Certified bond orders and spin densities of a complete bipartite graph of 3 and 4 sites in the Hubbard model

The seven sites have one orbital each, and the 12 bonds are 3–4, 1–4, 1–5, 1–6, 1–7, 2–4, 2–5, 2–6, 2–7, 3–5, 3–6 and 3–7. The Hamiltonian is H = −t Σ hᵢⱼ + U Σ nᵢ↑nᵢ↓, where hᵢⱼ = Σσ (c†ᵢσ cⱼσ + h.c.) hops along a bond. Here t = 1 and U = 2, so energies are in units of t.

Consider the lowest state of this finite lattice model with seven electrons and total spin S = Sᶻ = 1/2, or the equal mixture if there are several. We bound its expectation values of six local operators X, such as h₁₄, Sᶻ₄, n₄↑n₄↓ and S₁·S₄. A bond's order is ⟨hᵢⱼ⟩/2.

Bounds are rounded outwards (lower ones down, upper ones up). Ratios and percentages come from the printed numbers.

The one-electron levels are ±3.464 and 0 (five times), so seven free electrons leave an open shell, with five in the five orbitals at 0. A Lanczos vector of spin 1/2 over 1225 determinants shows that the lowest doublet has ⟨H⟩ ≤ −5.4571, against −5.3759 for the best determinant found, a correlation energy of 0.0812. So that doublet's ⟨X⟩ lies between the least and greatest values over all moments that obey its ceiling on ⟨H⟩, make ⟨A†B⟩ a positive semidefinite matrix, and have ⟨A†Z⟩ = 0 for Z = Σnᵢ − 7 and the total Sᶻ − 1/2 and S⁺. They are also invariant under particle–hole conjugation and the 144 permutations of the sites that preserve H. A and B run over 1, cᵢσ, nᵢ, nᵢ↑nᵢ↓, cᵢ↑cᵢ↓ and the spins Sᵢ and the families below, together with adjoints, spin-rotated images and i ↔ j.

level | added | moments | ⟨H⟩ ≥ | room under the ceiling | room/correlation energy | seconds for all X
1 | nᵢ↓cᵢ↑ on the 7 sites | 33 | −5.9863 | 0.5292 | 652% | 0.6
2 | Sᶻᵢcⱼ↑ + S⁻ᵢcⱼ↓ on the 12 bonds | 52 | −5.4965 | 0.0394 | 49% | 1.0
3 | Sᶻᵢcₖ↑ + S⁻ᵢcₖ↓ on the 9 pairs i, k two bonds apart; c†ⱼ↓cᵢ↑cᵢ↓ on the 12 bonds; c†c and cc on all 21 pairs (the D, Q and G conditions) | 118 | −5.4578 | 0.0007 | 0.86% | 4.1
4 | stationarity conditions, ⟨[H, A†B]⟩ = 0, true of any eigenstate, for A and B of the form cᵢ↑ or nᵢ↓cᵢ↑ | 119 | −5.4578 | 0.0007 | 0.86% | 4.1

Each end of each interval on ⟨X⟩ has its own verified certificate.

X | level 1 | level 2 | level 3 | level 4 | symmetry-averaged trial state
h₁₄ | [0.497, 0.578] | [0.544, 0.573] | [0.5572, 0.5612] | [0.5588, 0.5597] | 0.5593
Sᶻ₁ | [−0.22, 0.30] | [−0.20, 0.03] | [−0.1266, −0.1182] | [−0.1257, −0.1213] | −0.1255
Sᶻ₄ | [−0.10, 0.29] | [0.104, 0.272] | [0.2136, 0.2200] | [0.2160, 0.2193] | 0.2192
n₁↑n₁↓ | [0.041, 0.165] | [0.087, 0.115] | [0.0998, 0.1037] | [0.1013, 0.1024] | 0.1018
n₄↑n₄↓ | [0.031, 0.124] | [0.068, 0.092] | [0.0788, 0.0819] | [0.0800, 0.0807] | 0.0804
S₁·S₄ | [−0.52, 0.01] | [−0.294, −0.210] | [−0.2755, −0.2707] | [−0.2741, −0.2721] | −0.2738

Level 3 proves that the spin density on site 1 is negative.

A worse trial state raises the ceiling. At level 3 the interval for h₁₄ then grows like this:

ceiling raised by | room | interval | width/√room
0 | 0.0007 | [0.5572, 0.5612] | 0.15
0.0007 | 0.0014 | [0.5564, 0.5620] | 0.15
0.002 | 0.0027 | [0.5552, 0.5629] | 0.15
0.01 | 0.0107 | [0.5508, 0.5661] | 0.15

From the first row to the third, the width goes as the room to the power 0.49, near the ½ expected if the least energy at fixed ⟨X⟩ is quadratic in ⟨X⟩.